Barta's bound for the XY model on a 13-site fragment of the face-centred cubic lattice

For 13 spins 1/2, H = Σ (−SᵢˣSⱼˣ − SᵢʸSⱼʸ) over 26 bonds: the path 5–6–…–9, 1–2, 1–3, 1–4, 2–3, 2–4, 3–4, 3–6, 3–7, 3–8, 4–8, 4–9, 5–10, 5–11, 6–10, 6–11, 6–12, 7–12, 8–12, 10–11, 11–12, 11–13, 12–13. Bound the lowest energy E with total Sᶻ = 1/2, and the step from E to the lowest energy with Sᶻ = 3/2.

Bounds are rounded outwards (lower ones down, upper ones up) unless marked “about”, and the stars' minima are rounded down. Errors and the step's range come from the printed bounds.

Every exchange element is −1/2, though the graph has odd loops, so E ≥ min Hψ/ψ for any ψ > 0 on the 1716 configurations with 6 spins down. If a counts antiparallel bonds, ψ = 1 has Hψ/ψ = −0.5a. As a is at most 18 and averages 26×2×6×7/(13×12) = 14, −9 ≤ E ≤ −7.000.

Take ψ = tᵃ with t = 1.09. Exchanging an antiparallel bond's spins adds −½t^(the change in a) to the diagonal energy. The worst configuration at each a:
a | configurations | down spins of the worst | Hψ/ψ
18 | 26 | {1,3,5,9,11,12} | −½(4 + 6t⁻¹ + 2t⁻² + 5t⁻³ + t⁻⁴) ≥ −7.879
17 | 126 | {1,3,6,9,11,12} | −½(2t + 6 + 8t⁻¹ + t⁻²) ≥ −8.181
16 | 287 | {1,4,5,8,11,12} | −½(8t + 4 + 4t⁻¹) ≥ −8.195
15 | 356 | {1,6,7,9,11,12} | −½(3t² + 5t + 4 + 3t⁻¹) ≥ −7.884
14 | 315 | {1,3,5,6,7,9} | −½(3t³ + t² + 5t + 3 + 2t⁻¹) ≥ −7.680
13 | 234 | {3…8} | −½(4t³ + 2t² + 3t + 3 + t⁻¹) ≥ −7.372
12 | 157 | {1,4,5,9,11,13} | −½(6t³ + 2t² + 4) ≥ −7.074
11 | 92 | {1,2,3,5,6,7} | −½(t⁵ + 5t³ + 3t² + t + 1) ≥ −6.835
10 | 69 | {4,8,9,11,12,13} | −½(2t⁵ + 4t³ + 4t²) ≥ −6.505
9 | 32 | {4,7,8,9,12,13} | −½(2t⁵ + 2t⁴ + t³ + 3t² + t) ≥ −5.925
8 | 10 | {5,6,9,10,11,12} | −½(t⁸ + t⁴ + 2t³ + t² + 2t + t⁻¹) ≥ −5.140
7 | 8 | {1,3,4,7,8,9} | −½(2t⁶ + t⁴ + t³ + t² + t + 1) ≥ −4.670
6 | 2 | {1,2,3,4,7,8} | −½(t⁸ + 2t⁴ + 2t³ + t) ≥ −4.248
4 | 2 | {1,2,3,4,8,9} | −½(t⁸ + t⁶ + t⁴ + t³) ≥ −3.189
So E ≥ −8.195. Raising t worsens the row a = 16, and lowering it a = 17. Numerically, those values of a hold 28% and 17% of the true state's weight.

For comparison, a star of d bonds with Sᶻ = m has its lowest level at −Δ/4 − ½√((d+1)²/4 + (Δ² − 1)m²) if |m| ≤ (d − 1)/2, where Δ = 0 is the zz coupling. Its polarized states, at Δd/4, lie higher. H is half the sum of the stars of 2, 3, 4, 5 and 6 bonds around every site, with the minima −½√(1.5² − 1×0.5²), −4/4, −½√(2.5² − 1×0.5²), −6/4 and −½√(3.5² − 1×0.5²), so E ≥ ½(−2×0.708 − 4×1 − 1.225 − 4×1.5 − 2×1.733) = −8.0535.

The eigenvector certifies −7.40489 ≤ E ≤ −7.40488. Barta's and Rayleigh's bounds, each optimized, with parameters counted after symmetry and errors relative to that upper end:
  tᵃ (1 parameter): −8.189 (11%) and −7.318 (1.2%)
  a factor per bond and site (17 parameters): −7.681 (3.7%) and −7.372 (0.44%)
  + pairs at distance 2 (27 parameters, 0.2 s): −7.486 (1.1%) and −7.40412 (0.010%)
  + all pairs (30 parameters): −7.483 (1.1%) and −7.40418 (0.0095%)
Rayleigh's best t is about 1.167, and at its unrounded value Barta's bound is about −8.4.

With 5 spins down, such functions give [−7.159, −7.08618]. So by them alone the step lies between −7.159 + 7.40418 = 0.24518 and −7.08618 + 7.483 = 0.39682. That sector's eigenvector certifies [−7.08673, −7.08672], and the two eigenvectors narrow the difference to [0.31815, 0.31817].